Energy bounds for the spin-½ transverse-field Ising chain with bonds from the substitution A → AB, B → BBBA

An infinite chain has spins Sₙ of length ½ (ħ = 1). A bond of type A adds −SˣₙSˣₙ₊₁ to H, and one of type B adds −0.75 SˣₙSˣₙ₊₁. Each site adds −0.5 Sᶻₙ. The letters are those of the infinite word that A → AB, B → BBBA generates. Bound the ground-state energy per site, e.

Bounds are rounded outwards (lower ones down, upper ones up). Gaps come from the printed bounds.

The word begins ABBBBABBBABBBABBBAABBBBA. The letter counts transform by [[1, 1], [1, 3]], with leading eigenvalue 2 + √2, so A and B have frequencies (2 − √2)/2 and √2/2. Counting longer words in the substituted ones gives theirs likewise. Share each term equally among the windows of three spins that hold it. H is the sum of the windows' operators, so e is at least the mean of their lowest levels.

bonds | frequency | operator | lowest level
AA | (8 − 5√2)/14 | −0.5 Sˣ₁Sˣ₂ − 0.5 Sˣ₂Sˣ₃ − (1/6) Sᶻ₁ − (1/6) Sᶻ₂ − (1/6) Sᶻ₃ | −0.3395
AB | (3 − √2)/7 | −0.5 Sˣ₁Sˣ₂ − 0.375 Sˣ₂Sˣ₃ − (1/6) Sᶻ₁ − (1/6) Sᶻ₂ − (1/6) Sᶻ₃ | −0.3203
BA | (3 − √2)/7 | −0.375 Sˣ₁Sˣ₂ − 0.5 Sˣ₂Sˣ₃ − (1/6) Sᶻ₁ − (1/6) Sᶻ₂ − (1/6) Sᶻ₃ | −0.3203
BB | (−6 + 9√2)/14 | −0.375 Sˣ₁Sˣ₂ − 0.375 Sˣ₂Sˣ₃ − (1/6) Sᶻ₁ − (1/6) Sᶻ₂ − (1/6) Sᶻ₃ | −0.3018

So e ≥ −0.3127.

From above, cut the chain into blocks in symmetrized ground states, so that cut bonds average to zero. For example, open blocks have ground energies −0.559 for A, −0.534 for B, −1.162 for AAB, −1.160 for ABA, −1.133 for ABB, −1.134 for BAB and −1.106 for BBB. Optimized cuts give e ≤ −0.272 for blocks of up to 2 spins, −0.283 for 4, −0.2876 for 6, −0.2897 for 8, −0.2908 for 10, −0.29159 for 12 and −0.2921 for 14. With up to six, the main blocks are ABBBA (23% of the spins), BBAAB (16%) and BBABB (12%). After 5 substitutions A and B become blocks of 232 and 560 spins that tile the chain with the frequencies of A and B. On them, matrix-product states of bond dimension 16 have energies of at most −68.44 and −165.24, so the mean energy over the mean length gives e ≤ −0.2950.

In the optimized lower bounds below, each window may pass to the next any operator on their common spins, which can beat the shares printed above. A gap is the distance to −0.2950, as a fraction of |e| ≈ 0.2950.

spins | words | equal shares | gap | optimized | gap | time
3 | 4 | −0.3127 | 6.0% | −0.307 | 4.1% | 0.1 s
4 | 7 | −0.308 | 4.4% | −0.3009 | 2.0% | 0.4 s
5 | 10 | −0.306 | 3.7% | −0.2984 | 1.2% | 0.8 s
6 | 13 | −0.3034 | 2.8% | −0.2971 | 0.71% | 7 s

Hence −0.2971 ≤ e ≤ −0.2950. The lower bound comes from the optimized windows of six spins in this table, by a separate certificate that is not printed.